Certified correlations of the spin-½ Heisenberg chain of edge-sharing pentagons

Each cell n ∈ ℤ has spins aₙ, bₙ and cₙ of length ½ (ħ = 1), and

H = Σₙ [aₙ·bₙ₊₁ + 2 (bₙ·cₙ + cₙ·aₙ₊₁) + aₙ·bₙ].

Bound the mean of O = aₙ·bₙ₊₁, averaged over n, in every ground state, and then other correlations.

Bounds, including those on probabilities, are rounded outwards (lower ones down, upper ones up). Widths and probabilities come from the printed bounds.

The spectrum of O runs from −0.75 to 0.25. A matrix-product state of bond dimension χ = 48 has energy at most U = −2.321 per cell. A ground state of H is a trial state for H + tΣₙO, so if that operator's energy is at least L(t), then t⟨O⟩ ≥ L(t) − U.

For t = 2, that operator is the sum of the translates of

K = 3 a₂·b₃ + 0.5 b₂·c₂ + 1.5 b₃·c₃ + 1.5 c₁·a₂ + 0.5 c₂·a₃ + 0.5 a₂·b₂ + 0.5 a₃·b₃.

The sectors of K begin at −3.5312 for total spin ½, −2.934 for 3/2, −2.181 for 5/2 and 2 for 7/2. So ⟨O⟩ ≥ (−3.532 + 2.321)/2 ≥ −0.606.

For t = −1, take

K = 2 b₁·c₁ + 2 c₁·a₂ + 0.5 a₁·b₁ + 0.5 a₂·b₂.

The sectors of K begin at −(5 + 2√5)/4 ≈ −2.36803 for total spin ½, −1.846 for 3/2 and 1.25 for 5/2. So ⟨O⟩ ≤ (−2.369 + 2.321)/(−1) ≤ 0.048.

Averaged over translations, any state's density matrix on the consecutive sites a₁, b₁, c₁, a₂, b₂, c₂, a₃, b₃, c₃, a₄, b₄ (written a₁…b₄) has equal marginals on its first and last eight spins. Minimizing the energy over all such matrices, at round values of t picked with hindsight from the optimization below, gives:

t | L(t) | ⟨O⟩
−1 | −2.292 | ≤ −0.029
−0.5 | −2.236 | ≤ −0.170
−0.2 | −2.3385 | ≤ 0.088
1 | −2.832 | ≥ −0.511
2 | −3.322 | ≥ −0.501
5 | −5.108 | ≥ −0.558

With t optimized for each side, and shown rounded, the interval closes as follows. Each row rests on separate certificates, which are not printed. At infinite t, H drops out, which leaves a bound on O alone, such as an end of its spectrum. Widths are fractions of the operator's spectral range.

best cluster tried of each length, by L(0) | L(0) | best t (lower, upper) | ⟨O⟩ | width | time
a₁…b₂ | −2.771 | ∞, −0.653 | −0.75 to −0.052 | 70% | 0.06 s
a₁…c₂ | −2.611 | 23, −0.64 | −0.749 to −0.054 | 70% | 0.08 s
c₁…c₃ | −2.527 | 3.7, −0.662 | −0.558 to −0.055 | 50% | 0.1 s
b₁…c₃ | −2.422 | 1.66, −0.552 | −0.501 to −0.114 | 39% | 0.2 s
b₁…a₄ | −2.415 | 1.62, −0.49 | −0.499 to −0.163 | 34% | 0.3 s
c₁…c₄ | −2.413 | 1.608, −0.50 | −0.498 to −0.160 | 34% | 0.7 s
a₁…b₄ | −2.413 | 1.6, −0.499 | −0.498 to −0.170 | 33% | 2 s

Without any U, a₁…b₄ allows −0.75 to 0.25; with U = −1.308 (χ = 1), −0.726 to 0.25; with U = −2.178 (χ = 2), −0.565 to 0.112; with U = −2.262 (χ = 4), −0.530 to −0.052; with U = −2.303 (χ = 8), −0.509 to −0.134.

The same method bounds other means. The last two columns, from the density matrix that gives L(0) and from the trial state, are uncertified.

operator | spectral range | proved on a₁…b₄ | width | at L(0) | trial state
aₙ·bₙ₊₁ | 1 | −0.498 to −0.170 | 33% | −0.378 | −0.286
bₙ·cₙ | 1 | −0.608 to −0.341 | 27% | −0.485 | −0.477
aₙ·bₙ | 1 | −0.259 to 0.038 | 30% | −0.095 | −0.126
aₙ·cₙ | 1 | −0.082 to 0.127 | 21% | 0.028 | 0.043
bₙ·aₙ₊₁ | 1 | 0.142 to 0.25 | 11% | 0.226 | 0.216
aₙ·aₙ₊₁ | 1 | −0.113 to 0.078 | 19% | 0.008 | −0.015
cₙ·cₙ₊₁ | 1 | −0.107 to 0.072 | 18% | −0.011 | −0.019
bₙ·cₙ₊₁ | 1 | −0.154 to 0.086 | 24% | −0.023 | −0.007
aₙ·cₙ₊₁ | 1 | 0.047 to 0.243 | 20% | 0.181 | 0.132

These averages over n have consequences. The spins bₙ and cₙ are entangled for at least some n, as −0.341 < −0.25, the limit for separable states, and form a singlet with mean probability 59.1 to 85.8%. The signs of ⟨aₙ·bₙ⟩, ⟨aₙ·cₙ⟩, ⟨aₙ·aₙ₊₁⟩, ⟨cₙ·cₙ₊₁⟩ and ⟨bₙ·cₙ₊₁⟩ stay open.